Consistent marginals for a spin-½ chain of period two with YXY, XZ and ZZ terms

Each cell n ∈ ℤ has two spins ½, with Pauli matrices (Xₙ, Yₙ, Zₙ) and (X′ₙ, Y′ₙ, Z′ₙ), and

H = Σₙ [−Y′ₙXₙ₊₁Y′ₙ₊₁ + X′ₙZₙ₊₁ − 2 XₙZ′ₙ + 0.5 ZₙZ′ₙ].

Bound the ground-state energy per cell, e, by requiring a cluster's density matrix to look translation invariant.

Gaps and percentages come from the printed, rounded numbers, unless stated otherwise.

On the consecutive sites 1′, 2, 2′, 3, 3′ (written 1′…3′), sharing each term equally among its copies gives

K = −(1/2) (Y′₁X₂Y′₂ + Y′₂X₃Y′₃) + (1/2) (X′₁Z₂ + X′₂Z₃) − X₂Z′₂ − X₃Z′₃ + (1/4) (Z₂Z′₂ + Z₃Z′₃),

whose translates add up to H. The lowest of the 32 levels of K is −2.8097. So e ≥ −2.810 (bounds are verified and rounded outwards). Averaged over translations, the true state has the same reduced density matrix (marginal) on sites 1′, 2, 2′ and on 2′, 3, 3′, and minimizing ⟨K⟩ under that condition raises the bound to −2.553. To see what matters, each row below requires one more operator to have the same mean on all its copies in the cluster. Each was picked for its gain and simplicity, from up to 13 tried at that step.

operator | copies' means in the previous optimal density matrix | e ≥ | part of the full gain so far | lost if only this row is dropped (from unrounded values)
X′ₙZₙ₊₁ | −0.81, −0.34 | −2.685 | 49% | 34%
XₙZ′ₙ | 0.68, 0.77 | −2.669 | 55% | 37%
ZₙZ′ₙ | −0.26, −0.54 | −2.636 | 68% | 25%
X′ₙXₙ₊₁ | 0.74, 0.02 | −2.604 | 80% | 0.8%
Z′ₙYₙ₊₁Y′ₙ₊₁ | 0.41, 0.75 | −2.587 | 87% | 0.2%
Y′ₙZₙ₊₁Y′ₙ₊₁ | 0.38, 0.13 | −2.577 | 91% | 9%
Y′ₙXₙ₊₁Y′ₙ₊₁ | 0.41, 0.52 | −2.562 | 96% | 6%

The multipliers of these conditions add terms that cancel between translates. Rounded, they give the certificate

K′ = −0.76 Y′₁X₂Y′₂ − 0.24 Y′₂X₃Y′₃ + 0.04 X′₁Z₂ + 0.96 X′₂Z₃ − 1.94 X₂Z′₂ − 0.06 X₃Z′₃ + 0.52 Z₂Z′₂ − 0.02 Z₃Z′₃ + 0.02 X′₁X₂ − 0.02 X′₂X₃ − 0.02 Z′₁Y₂Y′₂ + 0.02 Z′₂Y₃Y′₃ + 0.14 Y′₁Z₂Y′₂ − 0.14 Y′₂Z₃Y′₃.

The lowest of the 32 levels of K′ is −2.56804. So e ≥ −2.569. The last row's −2.562 uses the multipliers before rounding, and the full −2.553 uses all the conditions, in separate certificates.

Matrix-product states of bond dimension χ give e ≤ −2.414 (χ = 2), −2.460 (χ = 4) and −2.463 (χ = 8 to 32). The best product state found has −2.080, so the correlation energy is about 0.383. The table's three lower bounds impose no condition, equal means for the terms of H, and equal marginals. The gap from the third to −2.463 is given relative to the correlation energy.

best cluster tried of each length | states | no condition | terms of H | marginals | gap | time
1′, 2, 2′ | 8 | −3.202 | −3.202 | −3.202 | 193% | 0.02 s
1′…3 | 16 | −2.887 | −2.693 | −2.693 | 60% | 0.02 s
1′…3′ | 32 | −2.810 | −2.616 | −2.553 | 23% | 0.02 s
1′…4 | 64 | −2.682 | −2.550 | −2.503 | 10% | 0.05 s
1′…4′ | 128 | −2.714 | −2.533 | −2.486 | 6.0% | 0.3 s
1′…5 | 256 | −2.630 | −2.515 | −2.481 | 4.7% | 4 s

Hence −2.481 ≤ e ≤ −2.463. The lower bound comes from the marginals on sites 1′…5, by a separate certificate that is not printed. On sites 1′…5, operators outside H close 65% of the gap left at −2.515.

uncertified mean | optimum on 5 spins | on 8 | trial state
Y′ₙXₙ₊₁Y′ₙ₊₁ | 0.450 | 0.398 | 0.384
X′ₙZₙ₊₁ | −0.428 | −0.396 | −0.383
XₙZ′ₙ | 0.755 | 0.772 | 0.779
ZₙZ′ₙ | −0.326 | −0.284 | −0.277
X′ₙXₙ₊₁ | 0.057 | 0.072 | 0.073
Z′ₙYₙ₊₁Y′ₙ₊₁ | 0.618 | 0.645 | 0.598
Y′ₙZₙ₊₁Y′ₙ₊₁ | 0.218 | 0.110 | 0.092

The optimum has entropy 1.44 bits on sites 1′…3′ but 1.80 on 1′, 2, 2′, a drop that no translation-invariant state can have. On 1′…5 the drop is 0.030 bits.

With coefficient g on O = ZₙZ′ₙ, equal marginals within sites 1′…4′ and freshly optimized trial states with χ ≤ 16 give:

g | e ≥ | e ≤ | product state | gap | ⟨O⟩ at the optimum | in the trial state
0.25 | −2.428 | −2.409 | −2.021 | 4.9% | −0.163 | −0.148
0.5 | −2.486 | −2.463 | −2.080 | 6.0% | −0.287 | −0.277
0.75 | −2.570 | −2.546 | −2.171 | 6.4% | −0.384 | −0.381
1 | −2.676 | −2.652 | −2.288 | 6.6% | −0.462 | −0.464
1.5 | −2.939 | −2.916 | −2.578 | 6.8% | −0.582 | −0.586